The monomer–dimer gas on a three-dimensional net with coordination 3, 5 and 7

The infinite net has sites A, B, C and D in each cell (r₁,r₂,r₃). The bonds are A–A(0,0,1), A–B(−1,0,0), A–C, A–C(0,−1,−1), B–B(0,1,0), B–B(0,0,1), B–D, B–D(0,−1,−1), C–D, D–D(0,1,0) and their translates, where a bare letter means cell 0. Dimers cover bonds, no two sharing a site, with activity z = 1/4. Bound the pressure p = lim (ln Z)/N per site.

Bounds are rounded outwards (lower ones down, upper ones up). Gaps and percentages come from the printed numbers.

By Heilmann–Lieb the matching polynomial's roots are real, with squares x ≤ 4(7 − 1) = 24. So p is the mean of g(x) = ½ ln(1 + (1/4)x), whose derivatives alternate in sign. By Godsil, ⟨xᵏ⟩ counts closed walks of length 2k on the tree of self-avoiding paths.

From A, the paths of 1, 2, … steps number 5, 18, 76, 344, 1544, and the closed walks of 2, 4, … steps 5, 5² + 2×4 + 6 + 2×2 = 43, 5³ + 2×5×18 + 2×4² + 6² + 2×2² + 76 = 457, then 5555 and 74397.
From B, the paths of 1, 2, … steps number 7, 36, 164, 696, 2984, and the closed walks of 2, 4, … steps 7, 7² + 3×4 + 4×6 = 85, 7³ + 2×7×36 + 3×4² + 4×6² + 164 = 1203, then 18325 and 291655.
From C, the paths of 1, 2, … steps number 3, 12, 52, 236, 1076, and the closed walks of 2, 4, … steps 3, 3² + 3×4 = 21, 3³ + 2×3×12 + 3×4² + 52 = 199, then 2241 and 28403.
From D, the paths of 1, 2, … steps number 5, 22, 108, 492, 2148, and the closed walks of 2, 4, … steps 5, 5² + 2×6 + 2 + 2×4 = 47, 5³ + 2×5×22 + 2×6² + 2² + 2×4² + 108 = 561, then 7635 and 112605.
With seven rings of 4 bonds per cell, the mean first departs from that on the tree of all non-reversing paths at k = 4: 8453 − 8×7/4 = 8439.

For k = 0, 1, …, the moments mₖ = ⟨xᵏ⟩ begin 1, 5, 49, 605, 8439, 126765, 1998451, 32566959. The means of (24 − x)xᵏ begin 19, 71, 571, 6081, 75771, 1043909.

A Gauss, Radau or Lobatto rule replaces the spectrum by a few weighted nodes with the same moments up to order K, fixing none, one or both ends of x's range as nodes. The others are the roots of a polynomial that is orthogonal under the weight which vanishes at those ends. The rule integrates a Hermite interpolant of g, whose remainder has one sign, so rules with a node at 0 give lower bounds and the others upper bounds.
K = 1: Lobatto gives (19/24) g(0) + (5/24) g(24), so p ≥ 0.202.
   Gauss gives g(5), so p ≤ 0.406.
K = 2: Radau gives (24/49) g(0) + (25/49) g(49/5), so p ≥ 0.315.
   Radau gives (361/385) g(71/19) + (24/385) g(24) ≈ 0.309 + 0.061, so p ≤ 0.370.
K = 3: Lobatto gives (242/571) g(0) + 0.5532 g(571/71) + (26/1133) g(24) ≈ 0 + 0.305 + 0.022, so p ≥ 0.327.
   Gauss, from the roots of x² − 15x + 26, gives (8/11) g(2) + (3/11) g(13) ≈ 0.1474 + 0.1973, so p ≤ 0.345.
K = 4: Radau, from the roots of 312x² − 6275x + 23743, gives 0.3225 g(0) + 0.5200 g(5.054) + 0.15752 g(15.059) ≈ 0 + 0.21240 + 0.12296, so p ≥ 0.3353.
   Radau, from the roots of 264x² − 3409x + 4805, gives 0.66242 g(1.6103) + 0.32831 g(11.303) + 0.009273 g(24) ≈ 0.1121 + 0.2203 + 0.0090, so p ≤ 0.3414.
K = 5: Lobatto, from the roots of 10571x² − 190749x + 628668, gives 0.294111 g(0) + 0.503194 g(4.3393) + 0.198954 g(13.705) + 0.00374087 g(24) ≈ 0 + 0.1848 + 0.1480 + 0.0036, so p ≥ 0.3364.
   Gauss, from the roots of 3828x³ − 95460x² + 568367x − 480235, gives 0.5305 g(1.009) + 0.3676 g(7.627) + 0.1019 g(16.30) ≈ 0.0597 + 0.1961 + 0.0828, so p ≤ 0.3386.

Gaps are relative to the last row's midpoint, p ≈ 0.338, and some odd K are skipped.
K | p ≥ | p ≤ | gap/p
6 | 0.33744 | 0.33819 | 0.22%
7 | 0.33757 | 0.33785 | 0.083%
8 | 0.337701 | 0.337800 | 0.029%
10 | 0.337735 | 0.337749 | 0.0041%
12 | 0.3377397 | 0.3377418 | 0.00062%
These rules and 12 exact moments took 8 s. The Mayer series begins 5/8 − 49/64 + 605/384 − 8439/2048 ≈ −2.686, with growing terms. At K = 8, knowing only x ≤ 48 gives p ≤ 0.337823, and having no ceiling p ≤ 0.337846, which multiply the gap by 1.2 and 1.5.

The covered share of the sites is ρ = ⟨zx/(1 + zx)⟩. Its derivatives in x alternate too, and the rules without the top node are Padé approximants. These are the first few.
ρ ≤ 5z/(1 + 5z) ≤ 0.5556
ρ ≥ 25z/(5 + 49z) ≥ 0.3623
ρ ≤ (5z + 26z²)/(1 + 15z + 26z²) ≤ 0.4510
ρ ≥ (1560z + 16087z²)/(312 + 6275z + 23743z²) ≥ 0.4147
ρ ≤ (19140z + 289728z² + 480235z³)/(3828 + 95460z + 568367z² + 480235z³) ≤ 0.4299
K = 12 gives 0.425499 ≤ ρ ≤ 0.425521. The Bethe approximation, which ignores rings, gives p ≈ 0.337665, and that lies 0.022% of p below the lower bound.